Lower bounds from spin-reflection positivity for an open chain of 11 sites in the attractive Hubbard model

The 11 sites have one orbital each, and the 10 bonds are 1–2–…–11. The Hamiltonian is H = −t Σ hᵢⱼ + Σ εᵢnᵢ + U Σ nᵢ↑nᵢ↓, where hᵢⱼ = Σσ (c†ᵢσ cⱼσ + h.c.) hops along a bond. Here t = 1 and U = −8, so energies are in units of t. The site energy εᵢ is −1 on sites 2 and 10, and 0 elsewhere.

E(N) is the lowest energy of this finite lattice model with N electrons. We certify E(8) and its even neighbours.

Bounds are rounded outwards (lower ones down, upper ones up), unless marked ≈. Differences and percentages come from the printed numbers, and errors marked < are rounded up.

Every multiplet of 8 electrons has a state with four of each spin. Its amplitudes form a 330×330 matrix W, indexed by the up and down occupations a and b. H acts as L(W) = TW + WT + D∘W, where T is the one-body operator for four spinless fermions, ∘ multiplies entries and D(a, b) = −8a·b. So D is minus a Gram matrix.

Replacing a Hermitian W by |W| can't raise that term and changes no other, so some lowest state has W₀ ⪰ 0 (Lieb). If W ≻ 0 and L(W) ⪰ eW, then E(8) tr(W₀W) = tr(W₀L(W)) ≥ e tr(W₀W). This matrix form of Barta's bound needs only 330×330 factorizations for 108,900 amplitudes. The one-electron levels are −2.163, −2.127, −1.708, −1.197, −0.588, 0, 0.426, 0.747, 1.144, 1.576 and 1.888. W = 1 has L(W) = 2T − 32, so the lowest four give e ≈ 2×(−7.195) − 32 = −46.390. The best determinant found gives −37.8844 and a converged Lanczos vector −38.5507. Errors below are measured from the latter, as shares of the correlation energy between the two, 0.6663.

The matrix exp(−βT) is a number-projected BCS state, and multiplying its entries by exp(−gD), a Gutzwiller factor, keeps it positive. With tr W² = 1 and δ = 10⁻⁷ added to the diagonal, the largest e and the Rayleigh quotient bracket E(8) (a dash is below −100):

β | g = 0 | g = 0.05 | g = 0.1 | g = 0.2 | g = 0.3
0.1 | [−42.4, −35.2] | [−43.6, −34.8] | [−44.4, −34.4] | [−45.5, −34.0] | [−46.0, −33.8]
0.2 | [−39.9, −36.1] | [−41.3, −35.7] | [−42.7, −35.2] | [−44.6, −34.5] | [−45.6, −34.1]
0.3 | [−45.6, −36.3] | [−39.9, −36.3] | [−41.3, −35.9] | [−43.8, −35.0] | [−45.2, −34.4]
0.5 | [−77, −35.3] | [−45.1, −36.7] | [−39.49, −36.8] | [−42.5, −35.9] | [−44.5, −35.1]
1 | [–, −31.6] | [−68, −35.5] | [−43.8, −37.2] | [−40.7, −37.2] | [−43.5, −36.2]
2 | [–, −28.9] | [−85, −33.7] | [−54, −36.6] | [−43.2, −37.81] | [−43.4, −36.9]

The best lower bound here, at β = 0.5 and g = 0.1, errs by 141%, and the best upper bound, at β = 2 and g = 0.2, by 111%. Lanczos vectors grown from W = 1 needn't be positive, so δ is tuned for their lower bounds.

steps | least eigenvalue of W | δ | E(8) ≥ | error | E(8) ≤ | error
4 | −0.01 | 0.1 | −40.50 | 293% | −36.900 | 248%
8 | −0.02 | 0.1 | −43.25 | 705% | −38.182 | 55%
12 | −0.01 | 0.1 | −43.56 | 752% | −38.451 | 15%
16 | −0.009 | 0.1 | −44.00 | 818% | −38.532 | 2.8%
24 | −0.003 | 0.03 | −43.44 | 734% | −38.5494 | 0.20%
32 | −10⁻⁴ | 3×10⁻⁴ | −40.77 | 333% | −38.5507 | <0.02%
48 | −8×10⁻⁶ | 3×10⁻⁵ | −41.11 | 384% | −38.5507 | <0.02%

After 118 Lanczos steps, W's eigenvalues begin 0.640, 0.419, 0.371, 0.259 and 0.229, and 20 of the 330 are below 10⁻⁷. With δ = 10⁻¹⁰ it proves −38.5534 ≤ E(8) ≤ −38.5507, in 0.7 s. Other sectors go the same way.

N | size of W | free electrons | E(N) ≥ | E(N) ≤ | E(N) − E(N − 2)
2 | 11 | −4.326 | −10.4779 | −10.4778 | –
4 | 55 | −8.580 | −20.9558 | −20.9556 | [−10.4780, −10.4777]
6 | 165 | −11.996 | −29.8484 | −29.8477 | [−8.8928, −8.8919]
8 | 330 | −14.390 | −38.5534 | −38.5507 | [−8.7057, −8.7023]
10 | 462 | −15.566 | −46.8930 | −46.8916 | [−8.3423, −8.3382]
12 | 462 | −15.566 | −54.7213 | −54.7212 | [−7.8297, −7.8282]

So at N = 8 the next pair costs 0.3600 to 0.3675 more than the last, against 1.218 for free electrons.